Lattice gas on the edge-decorated honeycomb lattice, with V₁, V₃ and ε_B

The infinite edge-decorated honeycomb lattice has sites (2,0), (0,2) of type A and (3,0), (1,1), (0,3) of type B, repeated with periods (2,2) and (−2,4), with metric R² = x² + xy + y². Each site has an occupation n = 0 or 1, and H = Σ V nᵢnⱼ, counting each pair once, with couplings labelled by symmetry class. A particle also costs ε_B on type B.

class | R² | example | pairs per site
1 | 1 | (2,0) to (1,1), A–B | 6/5
3 | 4 | (2,0) to (0,2), A–A | 3/5

Bound the least energy per site E₀ at each density θ from 0 to 1, for (V₁, V₃, ε_B) = (20, 4, 11) and (12, 4, 1).

With spatial averages θ = ⟨n⟩ and P = ⟨nᵢnⱼ⟩, the energy per site is E = (6/5)V₁P₁ + (3/5)V₃P₃ + (3/5)ε_B θ_B. An inequality that holds in every state of a small cluster can be averaged over all the cluster's symmetry images. That makes it a linear constraint on these moments in any configuration, periodic or not. Below, a, b, c, … are the values on a cluster's sites, in order, and brackets give the classes of their pairs. Coexisting domains of two structures attain the chord between their points (θ, E). Kanamori's method proves a chord to be E₀ by writing E minus the chord as a sum of nonnegative terms. Overall θ = (2θ_A + 3θ_B)/5.

For (20, 4, 11), E = (33/5)θ_B + 24P₁ + (12/5)P₃. A search of periodic cells suggests these structures, with moments (θ_A, θ_B, P₁, P₃):
I: the empty lattice; (0, 0, 0, 0); θ = 0, E = 0
II: particles only where x − y ≡ 1 mod 3 (5-site cell); (1/2, 0, 0, 0); θ = 1/5, E = 0
III: particles on type A and vacancies on type B; (1, 0, 0, 1); θ = 2/5, E = 12/5
IV: vacancies on type A and particles on type B; (0, 1, 0, 0); θ = 3/5, E = 33/5
V: vacancies only where x − y ≡ 1 mod 3 (5-site cell); (1/2, 1, 1/2, 0); θ = 4/5, E = 93/5
VI: the full lattice; (1, 1, 1, 1); θ = 1, E = 33

Chord I–II is exact, as E = (33/5)θ_B + 24P₁ + (12/5)P₃ ≥ 0.
On the straight row a (2,0), b (1,1), c (0,2) [types ABA; ab, bc in class 1; ac in 3], the integer N = a+b+c has ⟨N⟩ = 2θ_A + θ_B and ⟨N²⟩ = 2θ_A + θ_B + 4P₁ + 2P₃, so (N−1)(N−2) ≥ 0 gives L₁ = 1 − 2θ_A − θ_B + 2P₁ + P₃ ≥ 0.
Chord II–III is exact, as E − (12θ − 12/5) = (12/5)L₁ + (9/5)θ_B + (96/5)P₁ ≥ 0.
On (2,0), (1,1) [types AB; in class 1], L₂ = ⟨(1−a)(1−b)⟩ = 1 − θ_A − θ_B + P₁ ≥ 0.
Chord III–IV is exact, as E − (21θ − 6) = (12/5)L₁ + (18/5)L₂ + (78/5)P₁ ≥ 0.
Chord IV–V is exact, as E − (60θ − 147/5) = (12/5)L₁ + (96/5)L₂ + (39/5)(1 − θ_B) ≥ 0.
On (2,0), (0,2) [types AA; in class 3], L₃ = ⟨(1−a)(1−b)⟩ = 1 − 2θ_A + P₃ ≥ 0.
Chord V–VI is exact, as E − (72θ − 39) = 24L₂ + (12/5)L₃ + (63/5)(1 − θ_B) ≥ 0.

So at chemical potential μ the ground state has θ = 1/5 for 0 < μ < 12, θ = 2/5 for 12 < μ < 21, θ = 3/5 for 21 < μ < 60 and θ = 4/5 for 60 < μ < 72. A linear program at fixed θ also bounds E₀, starting from the range that the one-site moments leave each term alone (Fréchet's inequalities). The table gives its bound at the θ of II, III, IV and V as larger clusters are admitted, and the worst gap there, relative to the 858/125 by which IV beats a random arrangement with the same θ, which has E = 1683/125.

θ | 1/5 | 2/5 | 3/5 | 4/5 | gap
each term alone (Fréchet) | 0 | 11/5 | 33/5 | 93/5 | 2.9%
plus L on ≤ 3 sites | 0 | 12/5 | 33/5 | 93/5 | 0

For (12, 4, 1), E = (3/5)θ_B + (72/5)P₁ + (12/5)P₃. The candidates are:
I: θ = 0, E = 0
II: θ = 1/5, E = 0
IV: θ = 3/5, E = 3/5
V: θ = 4/5, E = 39/5
VI: θ = 1, E = 87/5

Chord I–II is exact, as E = (3/5)θ_B + (72/5)P₁ + (12/5)P₃ ≥ 0.
Chord II–IV is exact, as E − ((3/2)θ − 3/10) = (3/10)L₁ + (69/5)P₁ + (21/10)P₃ ≥ 0.
Chord IV–V is exact, as E − (36θ − 21) = (12/5)L₁ + (48/5)L₂ + 9(1 − θ_B) ≥ 0.
Chord V–VI is exact, as E − (48θ − 153/5) = (72/5)L₂ + (12/5)L₃ + (69/5)(1 − θ_B) ≥ 0.
So θ = 1/5 for 0 < μ < 3/2, θ = 3/5 for 3/2 < μ < 36 and θ = 4/5 for 36 < μ < 48.

The searches whose results were kept took under 0.01 s, with candidate clusters and inequalities already listed.